Exact dimer ground states of a spin-(½, ½, 1, 1) chain with two dimers per cell

Each cell n ∈ ℤ has spins aₙ, bₙ, cₙ and dₙ of lengths ½, ½, 1 and 1 (ħ = 1), in that order. With Tₙ = aₙ + bₙ and Uₙ = cₙ + dₙ,

H = D + λV, D = Σₙ [0.5 Tₙ² + Uₙ²], V = Σₙ [dₙ·Tₙ₊₁ − dₙ·Tₙ].

Singlets on these dimers have energy 0. Bracket the range −λ₋ ≤ λ ≤ λ₊ in which no state is lower.

Bounds are rounded outwards (lower ones down, upper ones up), but values after ≈ are rounded to the nearest. Percentages come from the printed bounds.

If C is a spin, or a sum of spins, outside a dimer of total spin T, and has length at most ℓ, then −r T²/2 ≤ C·T ≤ ℓ T²/2, with r = 1 for ℓ = ½ and ℓ + 1 otherwise, the triplet being the worst case. H ≥ 0 as long as each dimer's term in D pays for its terms in λV.

For λ > 0, the terms of V, grouped by dimer, obey dₙ₋₁·Tₙ − dₙ·Tₙ ≥ −(2 + 1) Tₙ²/2, so λ₊ ≥ 1/3. H is also the sum of the translates of

0.5 T₂² + 0.75 U₁² + 0.25 U₂² + λ[d₁·T₂ − d₂·T₂],

which on c₁…d₂ first turns negative at |λ| = 1.2961 for total spin 0, 0.7564 for 1, 0.9835 for 2 and 1.3608 for 3 (and no sooner for any other), so λ₊ ≥ 0.756.

Any state with ⟨λV⟩ < 0 wins once |λ| > ⟨D⟩/|⟨V⟩|. Trial states that gained little or nothing are left out. As a product state that repeats every two cells, couple c₁ + a₂ (spin 3/2) with d₁ to total spin ½, pointing down, so that ⟨c₁·d₁⟩ = −5/3, ⟨d₁·a₂⟩ = −5/6, ⟨cᶻ₁⟩ = −5/9, ⟨aᶻ₂⟩ = −5/18 and ⟨dᶻ₁⟩ = 1/3; likewise c₂ + a₃ with d₂, pointing up; point b₁ up and b₂ down. Per cell this has ⟨D⟩ = 14/9 and ⟨V⟩ = −34/27, so λ₊ ≤ 21/17 ≈ 1.2353. The best state of a finite run, with singlets elsewhere, gives λ₊ ≤ 0.9641 on c₁…d₂ (total spin 1) and 0.9538 on c₁…b₃ (0). Matrix-product states of bond dimension χ give λ₊ ≤ 1.7001/1.9876 ≤ 0.8554 (χ = 4), 1.5432/1.8838 ≤ 0.8192 (χ = 8), 1.5224/1.8682 ≤ 0.815 (χ = 16) and 1.5221/1.8703 ≤ 0.8139 (χ = 32). The shares printed above for c₁…d₂ are rounded, so its optimized bound below is higher. Sharing each term among its copies in a cluster, equally or optimally, gives these lower bounds on λ₊:

best cluster tried of each length | equal shares | optimized | short of 0.8139 by | time
d₁…d₂ | 0.4509 | 0.4509 | 45% | 0.03 s
c₁…d₂ | 0.743 | 0.759 | 6.7% | 0.04 s
b₁…d₂ | 0.743 | 0.759 | 6.7% | 0.07 s
a₁…d₂ | 0.581 | 0.759 | 6.7% | 0.2 s
d₁…d₃ | 0.4509 | 0.773 | 5.0% | 1 s
a₁…b₃ | 0.735 | 0.795 | 2.3% | 2 s

So 0.795 ≤ λ₊ ≤ 0.8139. The lower bound comes from the row a₁…b₃, and the upper from the state with χ = 32, by separate certificates that are not printed.

For λ < 0, the terms of −V, grouped by dimer, obey dₙ·Tₙ − dₙ₋₁·Tₙ ≥ −(2 + 1) Tₙ²/2, so λ₋ ≥ 1/3. H is also the sum of the translates of

0.5 T₂² + 0.25 U₁² + 0.75 U₂² + λ[d₁·T₂ − d₂·T₂],

which on c₁…d₂ first turns negative at |λ| = 1.2961 for total spin 0, 0.7564 for 1, 0.9835 for 2 and 1.3608 for 3 (and no sooner for any other), so λ₋ ≥ 0.756.

As a product state that repeats every two cells, couple b₁ + c₁ (spin 3/2) with d₁ to total spin ½, pointing up, so that ⟨b₁·d₁⟩ = −5/6, ⟨c₁·d₁⟩ = −5/3, ⟨bᶻ₁⟩ = 5/18, ⟨cᶻ₁⟩ = 5/9 and ⟨dᶻ₁⟩ = −1/3; likewise b₂ + c₂ with d₂, pointing down; point a₁ up and a₂ down. Per cell this has ⟨D⟩ = 14/9 and ⟨V⟩ = 34/27, so λ₋ ≤ 21/17 ≈ 1.2353. Finite runs give λ₋ ≤ 0.9641 on c₁…d₂ (total spin 1) and 0.9538 on a₁…d₂ (0). Matrix-product states give λ₋ ≤ 1.7015/2.0084 ≤ 0.8472 (χ = 4), 1.5382/1.8780 ≤ 0.8191 (χ = 8) and 1.5227/1.8698 ≤ 0.8144 (χ = 16). The shares printed above for c₁…d₂ are rounded, so its optimized bound below is higher. Clusters give these lower bounds on λ₋:

best cluster tried of each length | equal shares | optimized | short of 0.8144 by | time
d₁…d₂ | 0.699 | 0.699 | 14% | 0.02 s
c₁…d₂ | 0.743 | 0.759 | 6.8% | 0.04 s
d₁…b₃ | 0.571 | 0.759 | 6.8% | 0.05 s
c₁…b₃ | 0.581 | 0.759 | 6.8% | 0.2 s
d₁…d₃ | 0.699 | 0.774 | 5.0% | 2 s
a₁…b₃ | 0.735 | 0.795 | 2.4% | 3 s

So 0.795 ≤ λ₋ ≤ 0.8144. The lower bound comes from the row a₁…b₃, and the upper from the state with χ = 16, by separate certificates that are not printed.